A Delsarte–Yudin test of the 2-element subsets of 13 objects with all antipodes as a ground state of −r on S¹¹

N = 156 classical particles lie on the unit sphere in ℝ¹², and r is the chord between two. The energy E sums −r over all 12090 pairs, and E₀ is its minimum. The candidate is the vectors in ℝ¹³ with 2 entries 11 and 11 entries −2, normalized, in the hyperplane of zero sum, together with their negatives.

Bounds are rounded outwards (lower ones down, upper ones up). Unlike other decimals, differences from a bound (also as percentages) use its printed value.

Each has squared length 286. Moving j of the positive entries, in C(2, j) C(11, j) ways, lowers the dot product by 169j, so the inner product of the unit vectors is 1 − (13/22)j. The negatives repeat each count with the opposite sign.

With t = x·y = 1 − r²/2, a pair has f(t) = −(2 − 2t)^(1/2). The zonal polynomials of S¹¹ are P₁ = t, P₂ = (12t² − 1)/11, P₃ = (14t³ − 3t)/11, P₄ = (224t⁴ − 84t² + 3)/143, P₅ = (288t⁵ − 160t³ + 15t)/143, … Decimals are calculated from unrounded values, and then rounded.
t | partners n | f | P₂ | P₃ | P₄ | P₅
−1 | 1 | −2 | 1 | −1 | 1 | −1
−9/22 | 22 | −1.6787441 | 122/1331 | 1431/58564 | −5388/161051 | 37611/3543122
−2/11 | 55 | −1.5374122 | −73/1331 | 614/14641 | 527/161051 | −0.012747
2/11 | 55 | −1.2792043 | −73/1331 | −614/14641 | 527/161051 | 22582/1771561
9/22 | 22 | −1.0871146 | 122/1331 | −1431/58564 | −5388/161051 | −0.010615
So E/N = ½ Σ n f = −108.8814. The candidate's structure factors S_k = 1 + Σ n P_k are S₁ = 0, S₂ = 0, S₃ = 0, S₄ = 13000/14641, S₅ = 0, so it's a 3-design. Any configuration's S_k are sums of squares, and for h = Σ c_k P_k,
2E/N = 156c₀ − h(1) + Σ n (f − h) + Σ_(k≥1) c_k S_k.
A bound needs h ≤ f and c₁, c₂, … ≥ 0.

In an ideal 4-design, the 155 partners would have Σt = −1, Σt² = 12, Σt³ = −1, Σt⁴ = 25/14. Radau quadrature puts them at −1 and the roots of 14t² − 1, that is at −1, −0.2673, 0.2673, with weights 1, 77, 77. Let h touch f nearby. The divided differences of f at −1, −1/4, −1/4, 1/4, 1/4 are
order 0: −2, −1.5811388, −1.5811388, −1.2247449, −1.2247449
order 1: 0.55848156, 0.63245553, 0.71278792, 0.81649658
order 2: 0.098631963, 0.16066477, 0.20741733
order 3: 0.049626246, 0.093505113
order 4: 0.035103093
Newton's products expand as
t + 1 = 1 + P₁
(t + 1)(t + 1/4) = 1/3 + (5/4) P₁ + (11/12) P₂
(t + 1)(t + 1/4)² = 3/16 + (87/112) P₁ + (11/8) P₂ + (11/14) P₃
(t + 1)(t + 1/4)²(t − 1/4) = 1/56 + (85/448) P₁ + (33/64) P₂ + (55/56) P₃ + (143/224) P₄
So h = −1.3987094 + 0.72698066 P₁ + 0.17674875 P₂ + 0.073468303 P₃ + 0.022409564 P₄. The slack f − h = (t + 1)(t + 1/4)²(t − 1/4)² f⁽⁵⁾(ξ)/120 is nonnegative, like every derivative of f. Hence E₀/N ≥ (156c₀ − h(1))/2 ≈ (156 × (−1.3987094) − (−0.3991021))/2, and
−108.8998 ≤ E₀/N ≤ −108.8814.

These bounds differ by 0.0184, which is 3.6% of the 0.515 saved over random positions. Of the slack, 7.2% comes from t = −9/22, 2.2% from t = −2/11, 4.3% from t = 2/11, 32.2% from t = 9/22 and 54.1% from S₄. The candidate is not a ground state: numerical descent reaches a verified E/N ≤ −108.8937, which is below the candidate's E/N by 0.0123, or 67% of the gap. So −108.8998 ≤ E₀/N ≤ −108.8937.

Lower degrees give −110.0 (degree 1, contacts at −0.006), −109.21 (degree 2, contacts at −1, 0.071) and −108.913 (degree 3, contacts at −0.318, 0.242).